Ground state of a quantum graph with two independent loops and nine Dirichlet ends

The wires are AB, AD, BC, BK, CJ, DE, EF, EH, FG, GJ, HI, IK, AO, CO, DO, FO, GO, HO, IO, JO, KO of length 1. On each, the Hamiltonian is −d²/dx². At an end marked O, ψ = 0. At the vertices A to K, ψ is continuous and its outgoing slopes add up to zero. Bound the lowest level λ₁.

Bounds are rounded outwards (lower ones down, upper ones up), and the tabulated energies are rounded up. Gaps come from the printed bounds.

The total length is 21, and every point has two routes to O that share no wire, so rearrangement onto an interval gives λ₁ ≥ π²/441 ≥ 0.0223.

The torsion function w solves −w″ = 1. Its vertex values, named after the vertices, obey Σ(own − neighbour's)/ℓ = Σℓ/2, summed over a vertex's wires, of lengths ℓ:

6A − 2B − 2D = 3
−2A + 6B − 2C − 2K = 3
−2B + 6C − 2J = 3
−2A + 6D − 2E = 3
−2D + 6E − 2F − 2H = 3
−2E + 6F − 2G = 3
−2F + 6G − 2J = 3
−2E + 6H − 2I = 3
−2H + 6I − 2K = 3
−2C − 2G + 6J = 3
−2B − 2I + 6K = 3

So (A, B, C, D, E, F, G, H, I, J, K) = (152, 187, 145, 152, 187, 145, 131, 147, 137, 131, 147)/78.

wire | ℓ | w, with x from the first end | maximum | ∫w | ∫w²
AB | 1 | 76/39 + 37x/39 − x²/2 | 2.399 at x = 37/39 | 88/39 | 5.110
AD | 1 | 76/39 + x/2 − x²/2 | 2.074 at x = 1/2 | 2.032 | 4.131
BC | 1 | 187/78 − x/26 − x²/2 | 2.397 at B | 2.212 | 4.916
BK | 1 | 187/78 − x/78 − x²/2 | 2.397 at B | 2.224 | 4.971
CJ | 1 | 145/78 + 25x/78 − x²/2 | 1.910 at x = 25/78 | 1.853 | 3.436
DE | 1 | 76/39 + 37x/39 − x²/2 | 2.399 at x = 37/39 | 88/39 | 5.110
EF | 1 | 187/78 − x/26 − x²/2 | 2.397 at E | 2.212 | 4.916
EH | 1 | 187/78 − x/78 − x²/2 | 2.397 at E | 2.224 | 4.971
FG | 1 | 145/78 + 25x/78 − x²/2 | 1.910 at x = 25/78 | 1.853 | 3.436
GJ | 1 | 131/78 + x/2 − x²/2 | 1.804 at x = 1/2 | 1.763 | 3.109
HI | 1 | 49/26 + 29x/78 − x²/2 | 1.954 at x = 29/78 | 1.904 | 3.627
IK | 1 | 137/78 + 49x/78 − x²/2 | 1.954 at x = 49/78 | 1.904 | 3.627
AO | 1 | 76/39 − 113x/78 − x²/2 | 76/39 at A | 1.058 | 1.437
CO | 1 | 145/78 − 53x/39 − x²/2 | 1.859 at C | 1.013 | 1.315
DO | 1 | 76/39 − 113x/78 − x²/2 | 76/39 at D | 1.058 | 1.437
FO | 1 | 145/78 − 53x/39 − x²/2 | 1.859 at F | 1.013 | 1.315
GO | 1 | 131/78 − 46x/39 − x²/2 | 1.679 at G | 12/13 | 1.089
HO | 1 | 49/26 − 18x/13 − x²/2 | 49/26 at H | 40/39 | 1.349
IO | 1 | 137/78 − 49x/39 − x²/2 | 1.756 at I | 25/26 | 1.183
JO | 1 | 131/78 − 46x/39 − x²/2 | 1.679 at J | 12/13 | 1.089
KO | 1 | 49/26 − 18x/13 − x²/2 | 49/26 at K | 40/39 | 1.349

For a positive function, the least value of −w″/w is a lower bound (Barta), so λ₁ ≥ 1/max w ≥ 0.4168. As a trial state, w gives λ₁ ≤ ∫w/∫w² ≈ 33.69/62.92, at most 0.5355.

Grounding one more vertex (ψ = 0 there) gives a lowest level of at most λ₂. The new torsion function peaks at 2.041 for A, 2.154 for B, 2.273 for C, 2.041 for D, 2.154 for E, 2.273 for F, 2.262 for G, 2.208 for H, 2.090 for I, 2.262 for J and 2.208 for K. With A grounded it has B = 147/97, C = 147/97, D = 114/97, E = 393/194, F = 165/97, G = 153/97, H = 165/97, I = 153/97, J = 297/194, K = 297/194 and peaks on EF and on EH, so Barta gives λ₂ ≥ 0.489.

With more digits, the energy of w is 33.692/62.923 ≈ 0.53545, and its variance is 21/62.923 − 0.53545² ≈ 0.04703. Temple's inequality needs λ₂ above that energy, so 0.489 is of no use with w. Each further step solves −v″ = w and replaces w by v. The table gives its energy and variance, and Temple's bound both with λ₂ ≥ 0.489 and with λ₂ ≥ 0.933, which an exact count of levels proves.

step | upper | variance | lower, with 0.489 | with 0.933 | smaller gap/upper | time so far
1 | 0.5355 | 0.04703 | no bound | 0.4171 | 22% | <1 ms
2 | 0.5289 | 0.00057 | no bound | 0.5274 | 0.28% | 3 ms
3 | 0.528326 | 8.0×10⁻⁵ | no bound | 0.52812 | 0.039% | 6 ms
4 | 0.5282271 | 1.63×10⁻⁵ | no bound | 0.528186 | 0.0078% | 8 ms